Torsional levels of cyanoacetaldehyde

Let φ be the O–C–C–C dihedral angle of cyanoacetaldehyde (SMILES N#CCC=O). In cm⁻¹, on 2π-periodic functions,

H = −(d/dφ)F(d/dφ) + V, F = 2.46 + 0.67 cos φ + 0.49 cos 2φ + 0.15 cos 3φ,
V = 332 + 263 cos φ − 208 cos 2φ − 214 cos 3φ − 15 cos 4φ.

V was fitted to MP2/def2-TZVPP energies along a relaxed scan (rms error 2 cm⁻¹), and F to the inverse reduced moment of inertia; the rounded numbers define H. Let E₀ < E₁ < … be the levels whose states are even in φ. Bound the ground level E₀ and the spacings above it, and find what they prove about the shape of cyanoacetaldehyde. All claims are about this model, not about experiment.

Bounds, including derived ones, the tabulated min U and any figure marked "at least", are rounded outwards (lower ones down, upper ones up). Percentages come from the printed numbers.

Between 0° and 180°, V peaks at 62° (790.2) and 180° (60.0). The well at 0° has V = 158.00 and V″ = 2735.0, so its harmonic quantum is √(2·3.7700·2735.0) = 143.60 and its harmonic ground level 229.80. The well at 142° has V = 0.61 and V″ = 957.08, so its harmonic quantum is √(2·2.1125·957.08) = 63.59 and its harmonic ground level 32.41.

For any S(φ), Barta's inequality with exp S gives E₀ ≥ min U, where U = V − (FS′)′ − FS′². A cosine series S makes U a polynomial in cos φ, whose minimum is checked by Sturm's theorem.

S = −11.2 cos φ − 3.2 cos 2φ gives U ≈ 124.1 + 31.7 cos φ − 132.1 cos 2φ − 54.5 cos 3φ + 59.8 cos 4φ + 26.7 cos 5φ + 10.4 cos 6φ + 1.5 cos 7φ, with the minima 17.2 at 26° and 11.2 at 144°.

S = −1.88 cos φ + 3.12 cos 2φ + 2.27 cos 3φ gives a U with the minima 25.38 at 26°, 24.26 at 125° and 24.02 at 150°.

S = −7 cos φ − 1.524 cos 2φ − 0.322 cos 3φ − 0.729 cos 4φ gives a U with the minima 25.26 at 15°, 25.24 at 132° and 25.24 at 153°.

cosines in S | best min U found | distance to the upper bound 28.220430, relative to the zero-point energy 27.6 | time
1 | 1.4 | 97% | 70 ms
2 | 11.1 | 62% | 100 ms
3 | 24.0 | 15% | 100 ms
4 | 25.2 | 11% | 200 ms
6 | 26.8 | 5.1% | 300 ms
8 | 27.52 | 2.5% | 500 ms
12 | 28.03 | 0.69% | 900 ms

Excited levels need another argument. Keep cos mφ for m ≤ M. Within the omitted waves H ≥ 1.95m², and only the first 4 of them couple back, so a finite matrix bounds every level from below. That floor passes E₄ only from m ≈ √(226.3/1.95) = 10.8. The upper ends are Ritz values, and the results after this table use M = 28. Rows that would repeat the one above are left out.

M | E₀ | E₄ | time
8 | [20.5, 28.8] | [159, 291] | 8 ms
12 | [28.212, 28.227] | [219.8, 226.3] | 10 ms
16 | [28.220410, 28.220451] | [226.26775, 226.26794] | 10 ms
20 | [28.220429, 28.220430] | [226.267880, 226.267882] | 10 ms
24 | [28.220429, 28.220430] | [226.267880, 226.267881] | 20 ms

In this table Barta's bound with 4 cosines is passed at M = 12. The lowest harmonic level, 32.41, is too high by at least 4.1.

With E₁ in [69.9553, 69.9554], the spacing E₁ − E₀ is 41.734 to 41.735. The same truncation works in the other sector, where the bounds are subtracted before rounding. Among sin mφ, the lowest level is 2.5465 to 2.5466 above E₀. E₀ is about 31.8 below the lowest peak, at 180°.

Which levels belong to the well at 0°? A Ritz vector's residual, over the certified distance to the neighbouring levels, bounds the error in any probability (Davis–Kahan), here by 3×10⁻⁶. The weights from 0° to 62°, with its symmetric images, are:

level | energy | weight
E₀ | [28.220429, 28.220430] | ≤ 0.001
E₁ | [69.9553, 69.9554] | ≤ 0.001
E₂ | [126.3326, 126.3327] | ≤ 0.001
E₃ | [202.6926, 202.6927] | ≤ 0.001
E₄ | [226.267880, 226.267881] | ≥ 0.999

So E₄ is the first of these levels to lie mostly in that range, and it is below the well's rim, 790.2. That conformer of cyanoacetaldehyde is 198.04 to 198.05 cm⁻¹ above the ground level. Against the well at 142°, the minima alone would say 157.39, and the harmonic levels 197.39.

Gaps and ratios use the printed bounds unless stated. Intermediate decimals and uncertified values are each rounded from full precision, but the harmonic levels and the differences between wells use the printed ones.